Three-spin clusters in a Heisenberg magnet on an infinite decorated chain of four sites per cell

Site i has spin sᵢ and spin vector Sᵢ (ħ = 1). H is the sum of h over all shifts of the site numbers by multiples of 4. Enclose the ground-state energy per cell, e₀, for
  (a) h = 3S₁·S₃ + 3S₂·S₃ + 6S₂·S₄ + 4S₃·S₇, with all spins 1/2
  (b) h = 4S₁·S₃ + 3S₂·S₃ + 3S₂·S₄ + 3S₃·S₇, with all spins 1/2
  (c) h = 2S₁·S₃ + S₂·S₃ + 5S₂·S₄ + 5S₃·S₇, with all spins 1/2
  (d) h = 4S₁·S₃ + 2S₂·S₃ + 3S₂·S₄ + 2S₃·S₇, with all spins 1/2

Bounds are rounded outwards (lower ones down, upper ones up). Percentages come from the rounded numbers as printed.

(a) Giving each term its own lowest eigenvalue, e₀ ≥ −12. On the doublets of three spins ½, the swaps 2Sᵢ·Sⱼ + ½ act as reflections in mirrors 60° apart. So a cluster with couplings u, v, w has the levels −(u + v + w)/4 ± R/2, with R² = u² + v² + w² − uv − uw − vw, and a quartet at (u + v + w)/4. Translates of a term count as the same term. Split h into these parts:
  3S₁·S₃ + 3S₃·S₇ has R² = 9 + 9 − 9 = 9, minimum −3
  3S₂·S₃ + 6S₂·S₄ has R² = 9 + 36 − 18 = 27, minimum −9/4 − 3√3/2
  (1/2)S₃·S₇ + (1/2)S₇·S₁₁ has R² = 1/4 + 1/4 − 1/4 = 1/4, minimum −1/2
The shared terms add up: 3 + 1/2 + 1/2 = 4 for S₃·S₇. So e₀ ≥ −23/4 − 3√3/2 ≥ −8.3481.

For an upper bound, take the state, repeated every eight sites, with
  S₅ + S₁₁ (spin 1) and S₇ + S₉ (spin 1) coupled to spin 0, with scalar product −2
  the singlets S₂·S₄ = S₆·S₈ = −3/4
In a group of sites at its largest spin p, Sᵢ acts as sᵢ/p times the group's spin, and an inner bond gives sᵢsⱼ. A bond between separate factors of the state gives ⟨Sᵢᶻ⟩⟨Sⱼᶻ⟩. Two cells give e₀ ≤ [3·(−1/2) + 6·(−3/4) + 3·(−1/2) + 6·(−3/4) + 4·(−1/2)]/2 = −7.

Hence −8.3481 ≤ e₀ ≤ −7, a gap of 19% of the trial energy's depth below the spectrum's mean (at 0). A ring of 12 sites gives −7.362 (uncertified).

(b) Term by term, e₀ ≥ −39/4. Split h into these parts:
  4S₁·S₃ + 3S₃·S₇ has R² = 16 + 9 − 12 = 13, minimum −7/4 − √13/2
  3S₂·S₃ + 3S₂·S₄ has R² = 9, minimum −3
So e₀ ≥ −19/4 − √13/2 ≥ −6.5528.

For an upper bound, take the state, repeated every four sites, with
  the singlets S₁·S₃ = S₂·S₄ = −3/4
This gives ⟨h⟩ = 4·(−3/4) + 3·(−3/4) = −21/4 = −5.25.

Hence −6.5528 ≤ e₀ ≤ −5.25, a gap of 25% of the trial energy's depth below the spectrum's mean (at 0). A ring of 12 sites gives −5.726.

(c) Term by term, e₀ ≥ −39/4. Split h into these parts:
  S₂·S₄ ≥ −3/4
  2S₁·S₃ + 2S₃·S₇ has R² = 4 + 4 − 4 = 4, minimum −2
  S₂·S₃ + 4S₂·S₄ has R² = 1 + 16 − 4 = 13, minimum −5/4 − √13/2
  (3/2)S₃·S₇ + (3/2)S₇·S₁₁ has R² = 9/4 + 9/4 − 9/4 = 9/4, minimum −3/2
Here 1 + 4 = 5 for S₂·S₄; 2 + 3/2 + 3/2 = 5 for S₃·S₇. So e₀ ≥ −11/2 − √13/2 ≥ −7.3028.

For an upper bound, take the state, repeated every eight sites, with
  S₁ + S₇ (spin 1) and S₃ + S₅ (spin 1) coupled to spin 0, with scalar product −2
  the singlets S₂·S₄ = S₆·S₈ = −3/4
Two cells give e₀ ≤ [2·(−1/2) + 5·(−3/4) + 5·(−1/2) + 2·(−1/2) + 5·(−3/4)]/2 = −6.

Hence −7.3028 ≤ e₀ ≤ −6, a gap of 22% of the trial energy's depth below the spectrum's mean (at 0). A ring of 12 sites gives −6.024.

(d) Term by term, e₀ ≥ −33/4. Split h into these parts:
  S₁·S₃ + (1/2)S₂·S₃ has R² = 1 + 1/4 − 1/2 = 3/4, minimum −3/8 − √3/4
  3S₁·S₃ + 2S₃·S₇ has R² = 9 + 4 − 6 = 7, minimum −5/4 − √7/2
  (3/2)S₂·S₃ + 3S₂·S₄ has R² = 9/4 + 9 − 9/2 = 27/4, minimum −9/8 − 3√3/4
Here 1 + 3 = 4 for S₁·S₃; 1/2 + 3/2 = 2 for S₂·S₃. So e₀ ≥ −11/4 − √3 − √7/2 ≥ −5.8050.

For an upper bound, take the state, repeated every four sites, with
  the singlets S₁·S₃ = S₂·S₄ = −3/4
This gives ⟨h⟩ = 4·(−3/4) + 3·(−3/4) = −21/4 = −5.25.

Hence −5.8050 ≤ e₀ ≤ −5.25, a gap of 11% of the trial energy's depth below the spectrum's mean (at 0). A ring of 12 sites gives −5.461.